⁴⁴Ti in Elliott's model with Majorana exchange and pairing: Casimir bounds

⁴⁴Ti is modelled as two protons and two neutrons in the pf shell, a finite basis of ten oscillator orbitals, outside ⁴⁰Ca. In MeV,
H = −0.01 Q·Q − 0.2 M − 0.2 P,
where Q = Σ √(16π/5) r²Y₂ is Elliott's quadrupole operator within the shell (oscillator length 1), M sums the exchange of positions over all pairs, and P is isovector pairing, which has the eigenvalue 10 on one fully coherent L = S = 0 pair. Bound the ground-state energy E.

Bounds are rounded outwards (lower ones down, upper ones up). Gaps come from the printed numbers.

E is at least the sum of the terms' separate minima, which group theory bounds. Q·Q = 4C − 3L(L + 1) ≤ 4C, with the SU(3) Casimir C = λ² + μ² + λμ + 3λ + 3μ. The orbital symmetry is a Young diagram of 4 boxes, with at most four columns (for the four spin–isospin states). Its greatest C comes from giving its rows to orbitals (n_z, n_x, n_y) in an extreme order, with λ = Σ(n_z − n_x) and μ = Σ(n_x − n_y). For [4],
4·(3,0,0) = (12, 0, 0), so (λ, μ) = (12, 0) and C = 180.
M is fixed by the diagram, as pairs in a row minus pairs in a column: 6 − 0 = 6.
The five diagrams are:
diagram | quanta | (λ, μ) | C | M | −0.04 C − 0.2 M
[4] | (12, 0, 0) | (12, 0) | 180 | 6 | −8.4
[3 1] | 3·(3,0,0) + (2,1,0) = (11, 1, 0) | (10, 1) | 144 | 2 | −6.16
[2 2] | 2·(3,0,0) + 2·(2,1,0) = (10, 2, 0) | (8, 2) | 114 | 0 | −4.56
[2 1 1] | 2·(3,0,0) + (2,1,0) + (2,0,1) = (10, 1, 1) | (9, 0) | 108 | −2 | −3.92
[1 1 1 1] | (3,0,0) + (2,1,0) + (2,0,1) + (1,2,0) = (8, 3, 1) | (5, 2) | 60 | −6 | −1.2

The SO(5) quasi-spin Casimir gives P = (4 − v)(42 − v)/8 + [t(t + 1) − T(T + 1)]/2, when v nucleons of isospin t are unpaired. For T ≥ 0, its greatest values are 21 at (v, t, T) = (0, 0, 0), 18 at (0, 0, 2), 11 at (2, 1, 0), 10 at (2, 1, 1) and 9 at (2, 0, 1). Together, E ≥ −8.4 − 0.2·21 = −12.6 MeV.

The density-matrix conditions DQG (⟨O†O⟩ ≥ 0 for O quadratic in the nucleon operators) and T1, T2 (⟨O†O + OO†⟩ ≥ 0 for cubic O) treat the terms together. The caps Q·Q ≤ 720, M ≤ 6 and P ≤ 21 can be added to them. Gaps to the best upper bound are shares of the quadrupole energy's cap, 7.2 MeV, and the relaxations' means are uncertified.
method | bound | gap | ⟨Q·Q⟩ | ⟨M⟩ | ⟨P⟩ | time
separate minima | ≥ −12.60 | 32% | – | – | – | –
DQG | ≥ −12.10 | 25% | 695.05 | 6.00 | 19.71 | 0.2 s
DQG, caps | ≥ −12.10 | 25% | 695.05 | 6.00 | 19.71 | 0.2 s
DQG, T1, T2 | ≥ −10.73 | 6.1% | 656.24 | 5.32 | 15.50 | 33 s
DQG, T1, T2, caps | ≥ −10.73 | 6.1% | 656.24 | 5.32 | 15.50 | 33 s
Hartree–Fock | ≤ −8.31 | – | 651.88 | 6.00 | 3.00 | 0.2 s
diagonalization | ≤ −10.29 | – | 645.74 | 5.36 | 13.83 | 0.1 s

With T1 and T2, the caps add nothing to these digits. In the best trial state, the terms fall short of their caps by 0.01·(720 − 645.74) ≈ 0.74 MeV (Q·Q), 0.2·(6 − 5.36) ≈ 0.13 MeV (M) and 0.2·(21 − 13.83) ≈ 1.43 MeV (P). In all, −10.73 ≤ E ≤ −10.29 MeV, with the lower bound from the row for DQG, T1 and T2, whose own certificate isn't printed. Since no other term can pass its cap, the ground state has ⟨Q·Q⟩ ≥ (10.29 − 0.2·6 − 0.2·21)/0.01 ≥ 489.